Delsarte–Yudin bounds for 90 particles on the sphere S³ with the Coulomb repulsion 1/r

N = 90 classical particles lie on the unit sphere in ℝ⁴, and r is the chord between two. The energy E sums 1/r over all 4005 pairs, and E₀ is its minimum.

Bounds are rounded outwards (lower ones down, upper ones up). Gaps come from the printed bounds.

With t = x·y = 1 − r²/2, a pair has f(t) = 1/(2 − 2t)^(1/2). The zonal polynomials of S³ are P₁ = t, P₂ = (4t² − 1)/3, P₃ = 2t³ − t, P₄ = (16t⁴ − 12t² + 1)/5, P₅ = (16t⁵ − 16t³ + 3t)/3, P₆ = (64t⁶ − 80t⁴ + 24t² − 1)/7, P₇ = 16t⁷ − 24t⁵ + 10t³ − t, … By the addition theorem, each structure factor S_k = 1 + (1/45) Σ_pairs P_k(t) is a sum of squares. For h = Σ c_k P_k,
E = 4050 c₀ − 45 h(1) + Σ_pairs (f − h) + 45 Σ_(k≥1) c_k S_k,
so E₀ ≥ 4050 c₀ − 45 h(1) if h ≤ f and c₁, c₂, … ≥ 0.

Where should h touch f? The uniform moments are ⟨t^j⟩ = 0, 1/4, 0, 1/8, 0, 5/64, 0, 7/128, 0, … If S₁ to S_m vanished, a particle's 89 partners would have Σ t^j = 90⟨t^j⟩ − 1 = −1, 43/2, −1, 41/4, −1, 193/32, −1, 251/64, −1, … up to j = m. Rule m, the Gauss or Radau quadrature for these sums, puts w partners at each root t of a polynomial. As f's derivatives are nonnegative, its Hermite interpolant there is an h ≤ f. Each has c_k ≥ 0, and proves E₀ ≥ 45 Σ w f. The last column is the rule's own 1 + Σ w P_(m+1)(t), which no real configuration can make negative. All entries are calculated from the unrounded t and w.
m | polynomial | t (w) | f(t) | lower bound | S_(m+1)
1 | 89t + 1 | −0.011 (89) | 0.7032 | 2816 | −29
2 | (t + 1)(176t − 41) | −1 (17.63), 0.233 (71.37) | 0.5000, 0.8074 | 2989 | −31
3 | 170t² + 6t − 41 | −0.509 (43.92), 0.474 (45.08) | 0.5756, 0.9748 | 3115 | −16
4 | (t + 1)(246t² − 70t − 41) | −1 (6.22), −0.290 (48.98), 0.575 (33.8) | 0.5000, 0.6226, 1.084 | 3161.2 | −17
5 | 76t³ + 6t² − 36t − 1 | −0.715 (21.61), −0.028 (43.79), 0.664 (23.6) | 0.5399, 0.6975, 1.220 | 3195.1 | −10
6 | (t + 1)(112t³ − 30t² − 42t + 5) | −1 (2.84), −0.554 (28.56), 0.114 (38.89), 0.708 (18.7) | 0.5000, 0.5672, 0.7511, 1.309 | 3209.4 | −10
7 | 96t⁴ + 16t³ − 66t² − 6t + 5 | −0.818 (11.57), −0.342 (30.69), 1/4 (32), 0.744 (14.74) | 0.5244, 0.6103, 0.8165, 1.397 | 3218.67 | −5.8
8 | (t + 1)(400t⁴ − 64t³ − 240t² + 24t + 15) | −1 (1.47), −0.705 (16.63), −0.217 (30.23), 0.322 (27.75), 0.760 (12.92) | 0.5000, 0.5415, 0.6409, 0.8588, 1.444 | 3222.00 | −4.3
9 | 560t⁵ + 240t⁴ − 464t³ − 144t² + 69t + 9 | −0.885 (6.02), −0.566 (18.94), −0.114 (27.62), 0.368 (24.44), 0.768 (11.98) | 0.5150, 0.5651, 0.6700, 0.8892, 1.468 | 3223.26 | 0.23
At m = 10 the rule needs w = −0.26 at t = −1. Rule 9 has S₁₁ = 8.8, S₁₂ = 2.2, S₁₃ = −4.8, S₁₄ = 0.92, S₁₅ = 0.87.

For an explicit h of degree 6, round the nodes to −1, −0.6, −0.6, 0.1, 0.1, 0.7, 0.7 (doubled where h is tangent). Calculated unrounded and shown to 4 decimals, f's divided differences are
order 0: 0.5, 0.559, 0.559, 0.7454, 0.7454, 1.291, 1.291
order 1: 0.1475, 0.1747, 0.2662, 0.4141, 0.9094, 2.1517
order 2: 0.0679, 0.1307, 0.2113, 0.8255, 2.0704
order 3: 0.0571, 0.1151, 0.4725, 2.0749
order 4: 0.0527, 0.2749, 1.2326
order 5: 0.1308, 0.7366
order 6: 0.3564
h = 0.5 + 0.1475(t + 1) + 0.0679(t + 1)(t + 0.6) + 0.0571(t + 1)(t + 0.6)² + 0.0527(t + 1)(t + 0.6)²(t − 0.1) + 0.1308(t + 1)(t + 0.6)²(t − 0.1)² + 0.3564(t + 1)(t + 0.6)²(t − 0.1)²(t − 0.7)
= 0.7065 + 0.364t + 0.2357t² + 0.0585t³ + 0.2179t⁴ + 0.5941t⁵ + 0.3564t⁶
= 0.8205 + 0.5789 P₁ + 0.4497 P₂ + 0.3263 P₃ + 0.2073 P₄ + 0.1114 P₅ + 0.039 P₆.
Here f − h = (t + 1)(t + 0.6)²(t − 0.1)²(t − 0.7)² f⁽⁷⁾(ξ)/5040 ≥ 0, h(1) = 2.533 and E₀ ≥ 3209.

Rule 9 violates S₁₃ ≥ 0. Linear programs go further, with h ≤ f proved in interval arithmetic.
degree | k > 9 held at S_k ≈ 0 | nearest shells t (w) with w ≥ 0.01, uncertified | lower bound | next S_k ≤ −0.002 (k ≤ 28) | seconds
13 | 13 | −0.045 (22.27), 0.382 (22.92), 0.77 (11.77) | 3223.45 | S₁₄ = −2.6 | 0.1
14 | 13, 14 | 0.016 (16.31), 0.389 (22.04), 0.77 (11.71) | 3223.49 | S₁₅ = −3.2 | 0.09
15 | 13, 14, 15 | 0.167 (12.14), 0.416 (18.04), 0.772 (11.47) | 3223.648 | S₁₆ = −0.69 | 0.1
16 | 13, 14, 15, 16 | 0.192 (12.13), 0.421 (17.13), 0.772 (11.45) | 3223.653 | S₁₇ = −0.55 | 0.1
28 | 13, 14, 15, 16, 17, 25, 26 | 0.232 (11.46), 0.429 (15.65), 0.772 (11.42) | 3223.671 | – | 0.1

The best of 1000 numerical descents has, numerically, 47 kinds of site, with t from −0.955 to 0.823. Its verified energy gives 3223.671 ≤ E₀ ≤ 3224.528. Random positions average 3399.5, so the correlation energy (the amount that the upper bound saves) is 175.0. Relative to the correlation energy, the gap is 233% at degree 1, 135% at 2, 63% at 3, 36% at 4, 17% at 5, 8.6% at 6, 3.3% at 7, 1.4% at 8, 0.72% at 9, 0.62% at 13, 0.59% at 14, 0.50% at 15, 0.50% at 16 and 0.49% at 28.

Of the remaining gap of 0.857, Σ (f − h) supplies 48.4% (all shares are uncertified, and from unrounded values). Here the trial's pairs are assigned to the relaxed optimum's nearest shell in t, for the first 7 of 9:
r | partners, relaxed | partners, trial | share of gap
0.675 | 11.4 | 11.78 | 43.8%
1.069 | 15.7 | 16.56 | 2.0%
1.239 | 11.5 | 10.51 | 0.1%
1.419 | 5.99 | 6.51 | under 0.1%
1.526 | 18.6 | 17.44 | under 0.1%
1.656 | 3.55 | 4.33 | under 0.1%
1.745 | 9.64 | 9.51 | under 0.1%
The S_k supply 51.6%, with 14.1% from those that the next table leaves out. Forbidding P_k at degree 28 adds the last column to the relative gap. A 0 means zero within the solvers' tolerance.
k | c_k | relaxed S_k | trial S_k | share of gap | loss
1 | 0.611 | 0 | 1.3×10⁻⁸ | under 0.1% | 547%
2 | 0.510 | 0 | 1.4×10⁻⁵ | under 0.1% | 201%
7 | 0.0774 | 0 | 0.0086 | 3.5% | 7.2%
8 | 0.0342 | 0 | 0.054 | 9.7% | 2.3%
9 | 0.0120 | 0 | 0.32 | 19.9% | 0.59%
10 | 0 | 2.0 | 2.2 | 0% | 0
11 | 0 | 5.6 | 4.6 | 0% | 0
12 | 0 | 0.86 | 0.76 | 0% | 0
17 | 0.000774 | 0 | 1.1 | 4.4% | 0.0032%

No slack term can exceed the gap, so a ground state has every r ≥ 0.28 (by interval bounds on the last f − h; the trial's least is 0.595) and S₁ ≤ 0.857/(45c₁) ≤ 0.032, or |Σx| ≤ 1.7.